The magnetization curve of the spin-(3/2, ½, ½, ½) Heisenberg AB₃ chain

Each cell n ∈ ℤ has spins aₙ, bₙ, cₙ and dₙ of lengths 3/2, ½, ½ and ½ (ħ = 1), and

H = H₀ − h Sᶻ_total, with H₀ = Σₙ [aₙ·bₙ + aₙ·cₙ + aₙ·dₙ + bₙ·aₙ₊₁ + cₙ·aₙ₊₁ + dₙ·aₙ₊₁].

Bound M, the ground state's Sᶻ per cell, for h ≥ 0.

Bounds on energies, M and h are rounded outwards (lower ones down, upper ones up). Widths come from the printed bounds.

Let e(h) be the ground-state energy per cell. At h = 4, the translates of

K = a₁·b₁ + a₁·c₁ + a₁·d₁ + b₁·a₂ + c₁·a₂ + d₁·a₂ − 2 aᶻ₁ − 2 aᶻ₂ − 4 bᶻ₁ − 4 cᶻ₁ − 4 dᶻ₁

add up to H. The lowest sectors of K begin at −7.816 for total Sᶻ = ½ (26 states), −8.807 for 3/2 (20), −9.2822 for 5/2 (12) and −8.886 for 7/2 (5). The lowest is a root of 4λ³ + 68λ² + 329λ + 394. So e(4) ≥ −9.283.

Below, L ≤ e comes in the same way from clusters of up to nine spins, with optimized weights. These are separate certificates, which are not printed, and L(4) = −9.013 improves on the bound from K. A matrix-product state with ⟨H₀⟩ ≤ ε and magnetization m (both rounded safely) gives e ≤ U = ε − hm, rounded up. Reversing all spins shows that M ≥ 0 for h > 0. A ground state at h is a trial state at h′, so (h′ − h)M ≤ U(h) − L(h′), and the best h′ on each side gives the last column. A cluster certificate proves M = 3 for h > 6.001.

h | ε | m | U | L | proved M
0 | −5.6549 | 0 | −5.6549 | −5.798 | within ±0.32
0.5 | −5.6176 | 0.1288 | −5.682 | −5.846 | 0 to 0.52
1 | −5.4646 | 0.3312 | −5.7958 | −5.972 | 0 to 0.71
1.5 | −5.1865 | 0.5533 | −6.0164 | −6.2 | 0.17 to 0.95
2 | −4.7805 | 0.7851 | −6.3507 | −6.505 | 0.37 to 1.16
2.5 | −4.2424 | 1.0241 | −6.8026 | −6.962 | 0.60 to 1.40
3 | −3.5686 | 1.269 | −7.3756 | −7.507 | 0.87 to 1.64
3.5 | −2.7581 | 1.5184 | −8.0725 | −8.198 | 1.13 to 1.86
4 | −1.8086 | 1.7715 | −8.8946 | −9.013 | 1.39 to 2.07
4.5 | −0.7123 | 2.0294 | −9.8446 | −9.929 | 1.66 to 2.34
5 | 0.539 | 2.2928 | −10.925 | −11.012 | 1.99 to 2.56
5.5 | 1.9456 | 2.5607 | −12.1382 | −12.201 | 2.25 to 2.73
6 | 4.50001 | 3 | −13.49999 | −13.50001 | 2.59 to 3
6.5 | 4.5 | 3 | −15 | −15 | 3

The trial magnetization rises at every step of this grid until it saturates.

At h = 3, the rows 2 and 4 give (−6.505 + 7.3756)/1 ≤ M ≤ (−7.3756 + 9.013)/1. That interval depends on the cluster (a run of sites in the order a₁, b₁, c₁, d₁, a₂, …) as follows.

best of up to three clusters of each length, by the sum of both L | L(2) | L(4) | M(3) | width, as a part of saturation | time
a₁…a₂ | −6.963 | −9.283 | 0.41 to 1.91 | 50% | 0.08 s
a₁…b₂ | −6.808 | −9.2 | 0.56 to 1.83 | 42% | 0.2 s
a₁…c₂ | −6.734 | −9.118 | 0.64 to 1.75 | 37% | 0.3 s
a₁…d₂ | −6.594 | −9.048 | 0.78 to 1.68 | 30% | 0.6 s
b₁…b₃ | −6.593 | −9.047 | 0.78 to 1.68 | 30% | 2 s
first table (up to 9 spins) | −6.505 | −9.013 | 0.87 to 1.64 | 26% | 3 s

The rounded table can't prove an exactly flat plateau, but it limits how wide one can be. A state of magnetization M has ⟨H₀⟩ ≥ L + hM for every row of the first table. To be a ground state it must lie at or below every trial energy, which is possible only between the fields listed here for chosen values of M.

M | ⟨H₀⟩ ≥ | lowest h | highest h
0 | −5.798 | 0 | (−5.4646 + 5.798)/0.3312 ≤ 1.01
1 | −4.462 | (−4.462 + 5.1865)/(1 − 0.5533) ≥ 1.62 | (−2.7581 + 4.462)/(1.5184 − 1) ≤ 3.29
2 | −0.929 | (−0.929 + 1.8086)/(2 − 1.7715) ≥ 3.84 | (0.539 + 0.929)/(2.2928 − 2) ≤ 5.02